Two equal rooms joined by two doors

The hard box 0 < x < 16, 0 < y < 5 has a thin hard wall at x = 8, open for 0 < y < 1 and 3 < y < 4. Bound the lowest levels of the continuum −∇².

Bounds, including those on the lowest level's shift, are rounded outwards (lower ones down, upper ones up). Gaps and the shift come from the printed numbers.

Without the wall, the first levels are 281π²/6400 = 0.4333 and 89π²/1600 = 0.5489967. With the doors shut, the first is 89π²/1600 = 0.5489967. At energy E, the mode sin qy with q = mπ/5 has κ = √(q² − E), and with unit value at the wall and zero at both ends, its slope drops there by D = 2κ coth 8κ.

Weinstein's method lowers the levels by relaxing ψ = 0 on the wall to the single condition ∫gψ dy = 0. Take g = 5 on (1, 1.25), 5 on (1.25, 2.75), 12 on (2.75, 3), 9 on (4, 4.25) and 2 on (4.25, 5), so that G = ∫g sin qy dy = [5 cos(q) + 7 cos(11q/4) − 12 cos(3q) + 9 cos(4q) − 7 cos(17q/4) − 2 cos(5q)]/q. At E = 0.543:

m | κ | D | G | G²/D ≤
1 | 0.384988i | −12.466 | 12.1183 | −11.78
2 | 1.018 | 2.036 | 1.005 | 0.50
3 | 1.735 | 3.470 | −1.167 | 0.40
4 | 2.403 | 4.806 | −3.664 | 2.80
5 | 3.054 | 6.108 | 2.578 | 1.09
6 | 3.697 | 7.394 | −3.844 | 2.00
7 | 4.336 | 8.672 | −1.625 | 0.31
8 | 4.972 | 9.944 | 3.951 | 1.57
9 | 5.607 | 11.21 | −1.347 | 0.17
11 | 6.872 | 13.74 | 1.818 | 0.25

The modes that the table skips have G = 0. The later terms add at most 1.87, for a total of at most −0.82. A negative total means that the constraint removes the one level below E, so λ₁ ≥ 0.543. From above, let ψ solve −∇²ψ = Eψ in each room. Across the doors it is piecewise linear, with 0 at the ends and 1 at 0.5 and 3 at 3.5. Its transform is F = [4 sin(q/2) − 2 sin(q) − 6 sin(3q) + 12 sin(7q/2) − 6 sin(4q)]/q². At E = 0.546:

m | κ | D | F | F²D ≤
1 | 0.388865i | −25.35 | 1.3568 | −46.66
2 | 1.0164 | 2.033 | −1.096 | 2.45
3 | 1.734 | 3.468 | 0.806 | 2.26
4 | 2.402 | 4.804 | 1.1877 | 6.78
5 | 3.0535 | 6.107 | −0.811 | 4.02
6 | 3.697 | 7.394 | 1.000 | 7.40
7 | 4.3357 | 8.671 | 0.570 | 2.82
8 | 4.972 | 9.944 | −0.649 | 4.19
9 | 5.606 | 11.21 | 0.6677 | 5.00
11 | 6.872 | 13.74 | −0.447 | 2.75

The modes that the table skips have F = 0. The later terms add at most 3.60, for a total of at most −5.39. This has the sign of ∫|∇ψ|² − Eψ², so λ₁ ≤ 0.546. With several functions of each kind the sums become matrices, whose negative eigenvalues count the levels. The first row below starts afresh, with a constant g on each piece of wall and a single hat function in each door, and later rows subdivide these, most finely near the wall's tips. Levels that the first row already fixes to within 0.05% are left out.

functions g, ψ | λ₁ | λ₃ | λ₅ | λ₁'s gap/shift | time
2, 2 | 0.5410 to 0.5457 | 0.976 to 0.998 | 1.638 to 1.724 | 98% | 0.1 s
9, 5 | 0.5436 to 0.5449 | 0.9892 to 0.9944 | 1.710 to 1.720 | 27% | 0.1 s
16, 12 | 0.54401 to 0.54433 | 0.9909 to 0.9923 | 1.714 to 1.717 | 6.6% | 0.2 s
33, 29 | 0.544153 to 0.544178 | 0.9915 to 0.9917 | 1.715 to 1.716 | 0.52% | 0.3 s

The shift of λ₁ from the shut room is 0.004818 to 0.004844, and the table divides by the first. This shift is also the splitting from the lowest odd state, since that ignores the doors.